An off-centre donor in a parabolic well and a perpendicular magnetic field

The confinement has ω_z = 1, and B = 0.2 lies along z. In effective atomic units and without spin, H = ½(p + A)² + ½(z − 1)² − 1/r, with A = (−0.1y, 0.1x, 0). Enclose E, the lowest level with L_z = m = −3, in the 3D continuum.

Bounds, including intermediate ones, are rounded outwards (lower ones down, upper ones up), and each ε up to which W ≥ 0 is proved is rounded down. Gaps and percentages come from the printed numbers.

In this sector H = H₀ − 1/r with H₀ = ½p² + 0.005ρ² + ½z² − z + 0.2, where ρ² = x² + y². Its transverse frequency is 0.1. Its spectrum in the sector starts at E₀ = 4·0.1 + 0.5·1 − 0.3 = 0.6.

Dropping the harmonic terms leaves the Coulomb level n = 4, so E ≥ −1/32 − 0.3. By the diamagnetic inequality, 0.415(p + A)² − 1/r ≥ −0.5/0.83. The rest of H is at least 0.2231, so E ≥ −0.3794. The tangent 0.005ρ² ≥ 0.2568 − 3.29875/ρ² turns |m| = 3 into 1.55 and n into 2.55, so dropping the well in z, E ≥ −0.1201. Giving 0.12p² to the attraction puts its level n = 4 at −0.03125/0.24. Then H₀ − 0.12p² starts at 0.9·√0.76 − 0.3 ≥ 0.4846. Together, E ≥ 0.3543. From above, the trial function r³ e^(−λr) with nℓ = 4f has ⟨H⟩ = 0.5λ² − 0.25λ + 0.2 + 1.35/λ², and λ = 1.3 gives E ≤ 1.5189.

To prove E ≥ ε, show that H − ε has no negative eigenvalue. For a share t of the kinetic energy, write H − ε = [t(p² + λ²)/2 − 1/r] + W. The bracket is diagonal in the Sturmians, which are Coulomb functions with the common exponent λ and ⟨1/r⟩ = 1. Its entries are tλn − 1, with n = radial nodes + ℓ + 1, so only the first few are negative. If W ≥ 0, then W ≥ WP(PWP)⁻¹PW for any projector P (Aronszajn), and with P on a few Sturmians that leaves a finite matrix. For one function φ, with w = ⟨s, Wφ⟩ on each Sturmian s, the determinant changes sign, so that one negative eigenvalue is lifted, if ⟨φ, Wφ⟩ + Σw²/(tλn − 1) < 0. Sturmians left out of a table have w = 0.

Take t = 0.215, λ = 1.1 and ε = 0.367. Then H₀ − 0.1075p² starts at 0.9·√0.785 − 0.3 ≥ 0.49740. That is at least ε + tλ²/2 = 0.497075, so W ≥ 0. For the single Sturmian φ with nℓ = 4f,
  Wφ = [3.454/r − 0.772 + 0.005ρ² + ½z² − z]φ.
The table has each operator's element between s and φ at λ = 1. By scaling, w is their sum with the weights −0.772/1.1 ≈ −0.70182, 0.005/1.1³ ≈ 0.0037566, 0.5/1.1³ ≈ 0.37566 and −1/1.1² ≈ −0.82645, plus 3.454 for s = φ.
s (nℓ) | overlap | ρ² | z² | z | w | tλn − 1 | w²/(tλn − 1)
4f | 4 | 80 | 10 | 0 | 4.704 | −0.054 | −409.8
5f | −√2 | −60√2 | −15√2/2 | 0 | −3.311 | 0.1825 | 60.07
5g | 0 | 0 | 0 | 5√2 | −5.844 | 0.1825 | 187.1
6f | 0 | 40 | 5 | 0 | 2.029 | 0.419 | 9.825
6g | 0 | 0 | 0 | −√5 | 1.848 | 0.419 | 8.151
6h | 0 | −8√5 | 8√5 | 0 | 6.653 | 0.419 | 105.6
7f | 0 | −4√30/3 | −√30/6 | 0 | −0.3704 | 0.6555 | 0.2093
7h | 0 | 4√15/3 | −4√15/3 | 0 | −1.921 | 0.6555 | 5.630
The last column and ⟨φ, Wφ⟩ = 4.704 add up to −29 < 0. That lifts the bracket's only negative entry, so E ≥ 0.367.

Now P takes all Sturmians with n ≤ N. The upper bound is Rayleigh–Ritz's in the same shells, with its own λ, and both are checked in interval arithmetic.
N | functions | λ | t | lower | upper | gap/binding | seconds, given λ
4 | 1 | 1.1 | 0.22 | 0.36 | 1.6 | 6.9 | 0.01
5 | 3 | 1.6 | 0.124 | 0.383 | 0.84 | 2.5 | 0.01
6 | 6 | 1.3 | 0.156 | 0.394 | 0.80 | 2.2 | 0.01
8 | 15 | 1.5 | 0.122 | 0.406 | 0.58 | 0.96 | 0.02
10 | 28 | 1.2 | 0.159 | 0.4108 | 0.487 | 0.42 | 0.02
13 | 55 | 1.5 | 0.1155 | 0.4160 | 0.435 | 0.11 | 0.03
17 | 105 | 2 | 0.0738 | 0.41855 | 0.4222 | 0.020 | 0.05
23 | 210 | 2.5 | 0.05048 | 0.419189 | 0.41941 | 0.0012 | 0.2
31 | 406 | 3 | 0.03648 | 0.4192478 | 0.4192565 | 4.8e-5 | 1
39 | 666 | 3 | 0.03648 | 0.41925352 | 0.41925442 | 5.0e-6 | 3
The binding energy obeys 0.18074558 ≤ E₀ − E ≤ 0.18074648, and relative gaps use its lower end. The earlier lower bounds fall short of the best upper one by 415% (free atom), 442% (diamagnetic inequality), 298% (tangent), 36% (shared kinetic energy) and 29% (one-function projection).

Keeping only the lowest angular momenta, at N = 23 and the same λ, with t searched afresh:
max ℓ | its weight in ψ at N = 39 (uncertified) | lower | upper
3 | 0.5755 | 0.30 | 1.5
4 | 0.1423 | 0.356 | 0.79
5 | 0.0926 | 0.370 | 0.77
6 | 0.0987 | 0.392 | 0.58
7 | 0.0144 | 0.395 | 0.57

At N = 23 and λ = 2.5, a small t leaves more Sturmians with tλn < 1, and a large t makes W ≥ 0 fail sooner:
t | 1/(tλ) | W ≥ 0 is proved up to ε = | lower
0.005 | 80.0 | 0.5821 | none found
0.01 | 40.0 | 0.5642 | none found
0.03 | 13.3 | 0.4926 | 0.4096
0.05048 | 7.92 | 0.4192 | 0.419189
0.1 | 4.00 | 0.2413 | 0.241

The best Ritz function's moments (uncertified), with the first trial's in brackets, are ⟨1/r⟩ ≈ 0.192 (0.325), ⟨ρ²⟩ ≈ 32.1 (11.8), ⟨z²⟩ ≈ 1.48 (1.48) and ⟨z⟩ ≈ 0.992 (0).

Other levels, bounded the same way:
sector | level | lower | upper | level − E ≥ | ≤
m = 0 | 1 | −0.03920 | −0.03919 | −0.45846 | −0.45844
m = −1 | 1 | 0.29221 | 0.29222 | −0.12705 | −0.12703
m = −2 | 1 | 0.37860 | 0.37861 | −0.04066 | −0.04064

The sector's lowest level of H + gz is concave in g, and its slope is the mean ⟨z⟩. So the chords between lower bounds at ±g and E ≤ 0.41925442 enclose that mean.
g | lower at g | lower at −g | mean ≥ | ≤
0.3 | 0.67209069 | 0.07700666 | 0.84 | 1.15
0.03 | 0.44855879 | 0.38905395 | 0.976 | 1.007
0.003 | 0.42222416 | 0.41627358 | 0.9899 | 0.9937